Umbrella motion of carbonyl fluoride

Let x measure the pyramidal distortion at C in carbonyl fluoride (SMILES O=C(F)F), as mass-weighted distance from planarity along a relaxed path, in units of 0.94 √u Å. In cm⁻¹, on the whole line,

H = −19.1 d²/dx² + V, V = 8110x² − 220x⁴ + 20x⁶.

V was fitted to MP2/def2-TZVPP energies for |x| ≤ 1.4 (rms error 2 cm⁻¹); the rounded numbers define H. Bound the lowest even and odd levels, E₀ and E₁, and their difference δ. All claims are about this model, not about experiment.

Bounds, including derived ones and any figure marked "at most", are rounded outwards (lower ones down, upper ones up). Widths, ratios and the percentage come from the printed numbers.

V has a single minimum, at x = 0, with harmonic quantum 787.1. A tangent to V as a function of x² is an oscillator that lies under it:

V ≈ −0.12 + 7505.02x² + (0.004 + 20x²)(x² − 5.5001)².

Dropping the last term gives E₀ ≥ 378.4, from −0.12 + √(19.1·7505.02). That falls short of the best upper bound below by 3.8% of the zero-point energy, 393.2. The tangent at x² = 5.501 gives E₁ ≥ 1134.6, from −1.21 + 3√(19.1·7505.22).

Bazley and Fox keep part of what was dropped: R² ≥ RPR for any projector P. For that take

V = −3836.88 + 8095.4x² + (72 + 20x²)(x² − 7.3)².

Its oscillator has states |n⟩ at −3836.88 + 393.220(2n + 1), and R = x² − 7.3 has ⟨n|R|n⟩ = 0.02429(2n + 1) − 7.3 and ⟨n + 2|R|n⟩ = 0.02429√((n + 1)(n + 2)). The rest of V is 72R² + 20(xR)². With P on the first N states of a given parity (in the last square, on x times those), only finitely many levels move. For N = 1, R|0⟩ = −7.276|0⟩ + 0.03435|2⟩ and xR|1⟩ = −1.126|0⟩ − 1.577|2⟩ + 0.01854|4⟩, so the even block is

[393.1, 17.5, −0.4; 17.5, −1821.0, −0.6; −0.4, −0.6, −297.9],

with lowest eigenvalue at least −1822; the first unmoved even level is 1275. The smaller of the two bounds E₀, and is still below the tangent bound. Upper ends in the table are Ritz values in the same N + 2 states.

N | E₀ | E₁ | δ | width/final δ | time
1 | [−1822, 394] | [−1037, 1179] | [−1431, 3001] | 5.6 | 7 ms
2 | [−203, 394] | [581, 1179] | [187, 1382] | 1.5 | 7 ms
3 | [393.18946865, 393.18946903] | [1178.8042245, 1178.8042268] | [785.61475, 785.61476] | 1.3×10⁻⁸ | 8 ms
4 | [393.189469021, 393.189469023] | [1178.80422679, 1178.80422680] | [785.61475, 785.61476] | 1.3×10⁻⁸ | 8 ms

The two brackets separate at N = 2. At N = 2 the lower bound on E₀ is off by at most 600 and the upper one by at most 0.82. The last row also gives E₂ in [1962.9038, 1962.9039] and E₃ in [2745.5152, 2745.5153]. So the fundamental of carbonyl fluoride is 0.9981 times the harmonic one, and the next spacing, in [784.09957, 784.09968], is provably smaller than δ.

With the same V and other masses, and R chosen afresh for each:

change | kinetic coefficient | N | E₀ | δ | lower end/785.61475
half the mass | 38.2 | 4 | [555.831, 555.832] | [1110.1, 1110.2] | 1.41
a quarter of the mass | 76.4 | 4 | [785.622, 785.623] | [1568.2, 1568.3] | 2.00

Gaps and ratios use the printed bounds unless stated. Intermediate decimals and uncertified values are each rounded from full precision. The final bounds are the row N = 4, and the worked block is the row N = 1.